A local average in the repulsive lattice gas on a three-dimensional net with coordination 4

The infinite net has sites A to E in each cell (x,y,z). The bonds are A–B, A–C(−1,0,0), A–D, A–D(0,0,−1), B–C, B–E, B–E(0,0,−1), C–D(1,−1,0), C–E(0,−1,0), D–E and their translates, where a bare letter means cell 0. Each site holds n = 0 or 1 particles. The Boltzmann weight has a factor (1/10)^(nᵢnⱼ) for each bond. Bound ⟨nᵢ⟩ on site C, averaged over the lattice's symmetries, in any periodic Gibbs state.

Bounds are rounded outwards (lower ones down, upper ones up), and the gaps between them come from the printed numbers.

Averaging over lattice symmetries keeps a state Gibbs. In a Gibbs state any finite set of free sites has Boltzmann probabilities given its boundary (the Dobrushin–Lanford–Ruelle equations), but the boundary's distribution is unknown. So any quantity's average lies between its least and greatest conditional mean, and terms that average to zero by symmetry may be added to it first. The tables give these conditional means, with one boundary state for each distinct row of means, and in each ⟨X⟩ is the wanted average.

Let site 0 = C be free, with the boundary 1 = A(1,0,0), 2 = B, 3 = D(1,−1,0), 4 = E(0,−1,0). Take X = n₀.
boundary | odds 0:1 | X
0000 | 1:1 | 1/2
0001 | 10:1 | 1/11
0011 | 100:1 | 1/101
0111 | 1000:1 | 1/1001
1111 | 10000:1 | 1/10001
X is least at 1111, so ⟨X⟩ ≥ 1/10001. X is greatest at 0000, so ⟨X⟩ ≤ 1/2.

Let sites 0 = C(−1,0,0) and 1 = A be free, with the boundary 2 = B(−1,0,0), 3 = D(0,−1,0), 4 = E(−1,−1,0), 5 = B, 6 = D, 7 = D(0,0,−1). Take X = n₀, Y = n₁, V = (n₂ + n₃ + n₄ + n₅ + n₆ + n₇)/6 and W = n₂. By symmetry ⟨Y⟩ = ⟨V⟩ and ⟨Y⟩ = ⟨W⟩.
boundary | odds 00:01:10:11 | X | Y | V | W | X + (1/2)(Y − V) − (3/8)(Y − W)
000000 | 10:10:10:1 | 11/31 | 11/31 | 0 | 0 | 0.399
000001 | 100:10:100:1 | 101/211 | 11/211 | 1/6 | 0 | 0.402
000011 | 1000:10:1000:1 | 0.498 | 11/2011 | 1/3 | 0 | 0.332
000111 | 10000:10:10000:1 | 0.500 | 0.001 | 1/2 | 0 | 0.250
001000 | 100:100:10:1 | 11/211 | 101/211 | 1/6 | 0 | 0.029
001001 | 1000:100:100:1 | 0.084 | 0.084 | 1/3 | 0 | −0.072
001011 | 10000:100:1000:1 | 0.090 | 0.009 | 1/2 | 0 | −0.159
001111 | 100000:100:10000:1 | 0.091 | 0.001 | 2/3 | 0 | −0.242
011000 | 1000:1000:10:1 | 11/2011 | 0.498 | 1/3 | 0 | −0.099
011001 | 10000:1000:100:1 | 0.009 | 0.090 | 1/2 | 0 | −0.230
011011 | 100000:1000:1000:1 | 0.010 | 0.010 | 2/3 | 0 | −0.322
011111 | 1000000:1000:10000:1 | 0.010 | 0.001 | 5/6 | 0 | −0.407
100000 | 100:100:10:1 | 11/211 | 101/211 | 1/6 | 1 | 511/1266
100001 | 1000:100:100:1 | 0.084 | 0.084 | 1/3 | 1 | 0.303
100011 | 10000:100:1000:1 | 0.090 | 0.009 | 1/2 | 1 | 0.216
100111 | 100000:100:10000:1 | 0.091 | 0.001 | 2/3 | 1 | 0.133
101000 | 1000:1000:10:1 | 11/2011 | 0.498 | 1/3 | 1 | 0.276
101001 | 10000:1000:100:1 | 0.009 | 0.090 | 1/2 | 1 | 0.145
101011 | 100000:1000:1000:1 | 0.010 | 0.010 | 2/3 | 1 | 0.053
101111 | 1000000:1000:10000:1 | 0.010 | 0.001 | 5/6 | 1 | −0.032
111000 | 10000:10000:10:1 | 11/20011 | 10001/20011 | 1/2 | 1 | 0.188
111001 | 100000:10000:100:1 | 0.001 | 0.091 | 2/3 | 1 | 0.054
111011 | 1000000:10000:1000:1 | 0.001 | 0.010 | 5/6 | 1 | −0.039
111111 | 10000000:10000:10000:1 | 0.001 | 0.001 | 1 | 1 | −0.124
X is least at 111000, so ⟨X⟩ ≥ 11/20011. X + (1/2)(Y − V) − (3/8)(Y − W) is greatest at 100000, so ⟨X⟩ ≤ 511/1266.

Using every such identity gives a linear program for the boundary states' probabilities. Each row below adds one set of free sites, which replaces any that it contains. Gaps are relative to |⟨nᵢ⟩|, which is 0.228 at the Monte Carlo estimate.
region added | unknowns | ⟨nᵢ⟩ ≥ | ⟨nᵢ⟩ ≤ | gap | time
each single site | 19 | 0.134 | 0.359 | 99% | 0.01 s
C(−1,0,0), A | 48 | 0.137 | 0.308 | 75% | 0.01 s
A, B | 72 | 0.164 | 0.285 | 53% | 0.02 s
D(0,0,−1), A | 108 | 0.180 | 0.269 | 39% | 0.04 s
D(0,0,−1), A, B | 176 | 0.181 | 0.263 | 36% | 0.06 s
B(−1,0,0), C(−1,0,0), A | 216 | 0.182 | 0.263 | 36% | 0.06 s
D(0,0,−1), E(0,0,−1), A, B | 164 | 0.182 | 0.263 | 36% | 0.03 s
A, B, D, E, A(0,0,1) | 600 | 0.187 | 0.260 | 32% | 1 s
A, B, D, E, A(0,0,1), B(0,0,1) | 376 | 0.187 | 0.260 | 32% | 0.4 s

In row 8, the range is [0.003, 0.500] from one region and its own symmetries alone, [0.145, 0.325] with identities between single sites and [0.187, 0.260] with those between pairs. Using translations as the only lattice symmetry gives [0.184, 0.270]. The largest shifts, in total variation, that each neighbour alone can cause in a site's distribution sum to as much as 4×9/22 ≈ 1.64, so Dobrushin's criterion does not apply. With the weight (1/10)^(nᵢnⱼ) changed to w^(nᵢnⱼ), row 8 gives [0.169, 0.258] at w = 1/20, [0.210, 0.265] at w = 1/6 and [0.236, 0.273] at w = 1/4.